Consistent marginals for the spin-1 XXZ J₁–J₂ chain with single-ion anisotropy and a three-spin term

Each site n ∈ ℤ has a spin Sₙ of length 1 (ħ = 1), and

H = Σₙ [SˣₙSˣₙ₊₁ + SʸₙSʸₙ₊₁ + 3 SᶻₙSᶻₙ₊₁ + 2 (SˣₙSˣₙ₊₂ + SʸₙSʸₙ₊₂) + 6 SᶻₙSᶻₙ₊₂ − 0.5 (Sᶻₙ)² + SˣₙSᶻₙ₊₁Sˣₙ₊₂ + SʸₙSᶻₙ₊₁Sʸₙ₊₂].

Bound the ground-state energy per site, e, by requiring a cluster's density matrix to look translation invariant.

Gaps and percentages come from the printed, rounded numbers, unless stated otherwise.

On S₁S₂S₃, sharing each term equally among its copies gives

K = (1/2) (Sˣ₁Sˣ₂ + Sʸ₁Sʸ₂ + Sˣ₂Sˣ₃ + Sʸ₂Sʸ₃) + (3/2) (Sᶻ₁Sᶻ₂ + Sᶻ₂Sᶻ₃) + 2 (Sˣ₁Sˣ₃ + Sʸ₁Sʸ₃) + 6 Sᶻ₁Sᶻ₃ − (1/6) [(Sᶻ₁)² + (Sᶻ₂)² + (Sᶻ₃)²] + Sˣ₁Sᶻ₂Sˣ₃ + Sʸ₁Sᶻ₂Sʸ₃,

whose translates add up to H. The lowest sectors of K begin at −6.815 for total Sᶻ = −1 (6 states), −7.425 for 0 (7) and −8.6291 for 1 (6). So e ≥ −8.630 (bounds are verified and rounded outwards). Averaged over translations, the true state has the same reduced density matrix (marginal) on S₁S₂ and S₂S₃, and minimizing ⟨K⟩ under that condition raises the bound to −7.565. To see what matters, each row below requires one more operator to have the same mean on all its copies in the cluster. Each was picked for its gain and simplicity, from up to 13 tried at that step.

operator | copies' means in the previous optimal density matrix | e ≥ | part of the full gain so far | lost if only this row is dropped (from unrounded values)
Sᶻₙ | 0.0001, 1.00, 0.0001 | −7.722 | 85% | 22%
Sᶻₙ(Sᶻₙ₊₁)² | 0.000, −0.079 | −7.678 | 89% | 9%
(Sᶻₙ)²Sᶻₙ₊₁ | −0.06, 0.06 | −7.585 | 98% | 9%

The multipliers of these conditions add terms that cancel between translates. Rounded, they give the certificate

K′ = 0.5 (Sˣ₁Sˣ₂ + Sʸ₁Sʸ₂) + 0.5 (Sˣ₂Sˣ₃ + Sʸ₂Sʸ₃) + 1.5 Sᶻ₁Sᶻ₂ + 1.5 Sᶻ₂Sᶻ₃ + 2 (Sˣ₁Sˣ₃ + Sʸ₁Sʸ₃) + 6 Sᶻ₁Sᶻ₃ − 0.25 (Sᶻ₁)² − 0.25 (Sᶻ₃)² + Sˣ₁Sᶻ₂Sˣ₃ + Sʸ₁Sᶻ₂Sʸ₃ − 1.75 Sᶻ₁ + 3.5 Sᶻ₂ − 1.75 Sᶻ₃ + 1.5 Sᶻ₁(Sᶻ₂)² − 1.5 Sᶻ₂(Sᶻ₃)² − 1.5 (Sᶻ₁)²Sᶻ₂ + 1.5 (Sᶻ₂)²Sᶻ₃.

On |1, 1, −1⟩, |1, 0, 0⟩, |1, −1, 1⟩, |0, 1, 0⟩, |0, 0, 1⟩, |−1, 1, 1⟩ the matrix is [[−6, 0.5, 0, 3, 0, 0], [0.5, −2, 0.5, 0.5, 2, 0], [0, 0.5, 1.5, 0, 0.5, 0], [3, 0.5, 0, 3.5, 0.5, 3], [0, 2, 0.5, 0.5, −2, 0.5], [0, 0, 0, 3, 0.5, −6]]. The lowest sectors of K′ begin at −7.505 for total Sᶻ = −1, −7.574 for 0 and −7.62502 for 1. The lowest is a root of 16λ⁴ + 16λ³ − 704λ² + 852λ + 435. So e ≥ −7.626. The last row's −7.585 uses the multipliers before rounding, and the full −7.565 uses all the conditions, in separate certificates.

Matrix-product states of bond dimension χ give e ≤ −6.648 (χ = 2), −6.774 (χ = 4) and −6.779 (χ = 8 to 32). The best product state found has −6.500, so the correlation energy is about 0.279. The table's three lower bounds impose no condition, equal means for the terms of H, and equal marginals. The gap from the third to −6.779 is given relative to the correlation energy.

cluster | states | no condition | terms of H | marginals | gap | time
S₁S₂S₃ | 27 | −8.630 | −8.423 | −7.565 | 282% | 0.07 s
S₁…S₄ | 81 | −8.572 | −8.016 | −7.559 | 280% | 0.1 s
S₁…S₅ | 243 | −7.423 | −6.864 | −6.811 | 11% | 0.4 s

Hence −6.811 ≤ e ≤ −6.779. The lower bound comes from the marginals on S₁…S₅, by a separate certificate that is not printed. On S₁…S₅, operators outside H close 62% of the gap left at −6.864.

uncertified mean (a selection) | optimum on 3 spins | on 5 | trial state
SˣₙSˣₙ₊₁ + SʸₙSʸₙ₊₁ | −0.013 | −0.032 | −0.032
SᶻₙSᶻₙ₊₁ | −0.0001 | −0.002 | −0.001
SˣₙSˣₙ₊₂ + SʸₙSʸₙ₊₂ | −0.921 | −0.269 | −0.211
SᶻₙSᶻₙ₊₂ | −0.878 | −0.944 | −0.956
(Sᶻₙ)² | 0.879 | 0.964 | 0.972
SˣₙSᶻₙ₊₁Sˣₙ₊₂ + SʸₙSᶻₙ₊₁Sʸₙ₊₂ | −0.0005 | −0.090 | −0.100
Sᶻₙ | 0.0001 | 0.001 | 0.000
Sᶻₙ(Sᶻₙ₊₁)² | 0.0001 | 0.001 | −0.00004

The optimum has entropy 1.41 bits on S₁S₂S₃ but 2.82 on S₁S₂, a drop that no translation-invariant state can have. On S₁…S₅ the drop is 0.10 bits.

With coefficient g on O = SˣₙSᶻₙ₊₁Sˣₙ₊₂ + SʸₙSᶻₙ₊₁Sʸₙ₊₂, equal marginals within S₁…S₅ and freshly optimized trial states with χ ≤ 16 give:

g | e ≥ | e ≤ | product state | gap | ⟨O⟩ at the optimum | in the trial state
0.25 | −6.775 | −6.732 | −6.500 | 19% | −0.011 | −0.025
0.5 | −6.781 | −6.741 | −6.500 | 17% | −0.034 | −0.050
1 | −6.811 | −6.779 | −6.500 | 11% | −0.090 | −0.100
1.5 | −6.873 | −6.841 | −6.500 | 9.4% | −0.156 | −0.149
2 | −6.967 | −6.927 | −6.500 | 9.4% | −0.223 | −0.197